Bounds on the spin states of a ligand-bridged chain of three spin-1 ions, with a hole

The cluster has eight orbitals and nine electrons, with model parameters in eV:
- ions A, B and C: orbitals d₁ and d₂ at ε = −3; U = 3, J = 0.5
- ligands L and M: orbital p at ε = 0; no interaction
Each atom has Σ εᵢnᵢ + U Σ nᵢ↑nᵢ↓, plus Kanamori's (U − 5J/2)nᵢnⱼ − 2J Sᵢ·Sⱼ + J(c†ᵢ↑c†ᵢ↓cⱼ↓cⱼ↑ + h.c.) for each pair of its orbitals. The hopping −t Σσ (c†ᵢσ cⱼσ + h.c.) has t = 0.6 for A(d₁)–L(p), B(d₁)–L(p), B(d₁)–M(p) and C(d₁)–M(p).

E(S) is this finite model's lowest energy with total spin S, measured from −13.5 eV, the rounded minimum without hopping. Which spin is lowest, and how much of the Hilbert space does a proof need?

Bounds are rounded outwards (lower ones down, upper ones up, after a tiny safety margin that can shift even round values). Unless stated otherwise, differences and percentages come from the printed numbers.

Write n(s) for an atom with n electrons and spin s. The atomic multiplets used below are
- A, B and C: 1(1/2) at −3; 2(1) at −4.5; 2(0) at −3.5; 3(1/2) at −2.5
- L and M: 0 for any filling

Sort the states of spin S into classes by the multiplet on each atom, merging classes that differ by a symmetry of the bond pattern. If a state's parts have lengths xₖ, then ⟨H⟩ ≥ Σ fₖxₖ² − 2Σ τₖₗxₖxₗ, where fₖ is class k's atomic energy and τₖₗ, for l < k, is the norm of the hopping between two classes. So this comparison matrix's lowest eigenvalue bounds E(S) from below. H also conserves the parity of the electron count in each of {A(d₁), L(p), B(d₁), M(p), C(d₁)}, A(d₂), B(d₂) and C(d₂), so each parity sector can have its own matrix, and E(S) is at least the least of their bounds. Numerically a lowest state lies in (even, odd, odd, odd) for S = 1/2 and 7/2. There the matrix has 60 classes for S = 1/2 and three classes for S = 7/2, of which the table lists the main ones.

class | A L B M C | f | τ to earlier rows, S = 1/2 | τ to earlier rows, S = 7/2 | x² at the bound, S = 1/2 | true weight
1 | 2(1) 2(0) 2(1) 1(1/2) 2(1) | 0 | – | – | 0.460 | 0.563
2 | 2(1) 1(1/2) 2(1) 2(0) 2(0) | 1 | – | no such state | 0.014 | 0.0003
3 | 2(1) 2(0) 2(0) 1(1/2) 2(1) | 1 | – | no such state | 0.053 | 0.034
4 | 2(1) 2(0) 2(1) 1(1/2) 2(0) | 1 | – | no such state | 0.015 | 0.009
5 | 2(1) 2(0) 1(1/2) 2(0) 2(1) | 1.5 | 1.04 to 1, 0.600 to 3 | no such state | 0.092 | 0.104
6 | 2(1) 2(0) 2(1) 2(0) 1(1/2) | 1.5 | 0.735 to 1, 0.424 to 4 | no such state | 0.048 | 0.049
7 | 2(1) 1(1/2) 3(1/2) 1(1/2) 2(1) | 2 | 0.849 to 1, 0.735 to 3 | 0.849 to 1 | 0.072 | 0.058
8 | 2(1) 2(0) 3(1/2) 0(0) 2(1) | 2 | 0.735 to 1, 0.424 to 3 | no such state | 0.034 | 0.037
9 | 3(1/2) 0(0) 2(1) 2(0) 2(1) | 2 | 0.735 to 1, 0.424 to 4 | no such state | 0.042 | 0.040
10 | 3(1/2) 1(1/2) 2(1) 1(1/2) 2(1) | 2 | 0.600 to 1, 0.600 to 2 | 0.600 to 1 | 0.056 | 0.047
11 | 3(1/2) 0(0) 2(0) 2(0) 2(1) | 3 | 0.735 to 3 | no such state | 0.006 | 0.001
12 | 2(1) 1(1/2) 3(1/2) 2(0) 1(1/2) | 3.5 | 0.600 to 6, 1.04 to 7 | no such state | 0.010 | 0.007
13 | 3(1/2) 1(1/2) 1(1/2) 2(0) 2(1) | 3.5 | 0.849 to 5, 0.600 to 9, 0.735 to 10, 0.600 to 11 | no such state | 0.019 | 0.014
14 | 3(1/2) 0(0) 3(1/2) 1(1/2) 2(1) | 4 | 1.04 to 7, 0.600 to 9, 0.735 to 10, 0.600 to 11 | no such state | 0.017 | 0.011
the rest | … | … | … | … | 0.062 | 0.026

With their entries unrounded, the whole matrices' lowest eigenvalues are at least −1.6679 and −0.4423. Next, keep all states below a cut in f. Alone they give an upper bound. Keeping their coupling to the rest, whose own block is replaced by floors from its comparison matrix, gives a lower bound. For S = 1/2 the cuts keep 8, 164, 1560 and 2232 of 2352 states. The last row is a verified diagonalization, and the others took 51 s in all.

method | E(1/2) | E(3/2) | E(5/2) | E(7/2)
classes by charge alone | ≥ −2.0384 | ≥ −2.0218 | ≥ −1.8452 | ≥ −0.4423
classes by multiplet | ≥ −1.8709 | ≥ −1.8632 | ≥ −1.6677 | ≥ −0.4423
classes by multiplet and parity | ≥ −1.6679 | ≥ −1.6656 | ≥ −1.5489 | ≥ −0.4423
cut at 1 eV | [−1.668, 0.001] | [−1.666, 0.001] | [−1.549, 0.001] | [−0.443, 0.001]
cut at 3 eV | [−1.621, −1.158] | [−1.563, −1.169] | [−1.379, −1.177] | [−0.4423, −0.4422]
cut at 6 eV | [−1.3489, −1.3448] | [−1.3471, −1.3443] | [−1.3318, −1.3317] | [−0.4423, −0.4422]
cut at 10 eV | [−1.3489, −1.3488] | [−1.3471, −1.3470] | [−1.3318, −1.3317] | [−0.4423, −0.4422]
all states | [−1.34883, −1.34882] | [−1.34708, −1.34707] | [−1.33172, −1.33171] | [−0.44223, −0.44222]

For S = 1/2 the multiplet bound in the sector shown misses the last row's upper end by 0.31908 eV, or 24% of |E(1/2)|, which measures the gain from hopping. Making the true state's couplings between classes all negative accounts for 0.1% of the unrounded slack; that part is interference around loops of classes. The ground state is a doublet, and the quartet is 1.74 to 1.76 meV higher. Given its upper bound, the rows down to the cut at 6 eV already exclude the other spins shown.

With every hopping scaled, the bound by multiplet and parity and a numerical eigenvector give these brackets.

factor | E(1/2) | E(3/2) | E(5/2) | E(7/2) | width/|E(1/2)|
0.25 | [−0.132, −0.107] | [−0.132, −0.108] | [−0.132, −0.109] | [−0.03320, −0.03319] | 23%
0.5 | [−0.495, −0.403] | [−0.495, −0.407] | [−0.485, −0.409] | [−0.12695, −0.12694] | 23%
1.5 | [−3.184, −2.553] | [−3.167, −2.530] | [−2.820, −2.448] | [−0.85203, −0.85202] | 25%
2 | [−4.870, −3.910] | [−4.825, −3.868] | [−4.177, −3.650] | [−1.30652, −1.30651] | 25%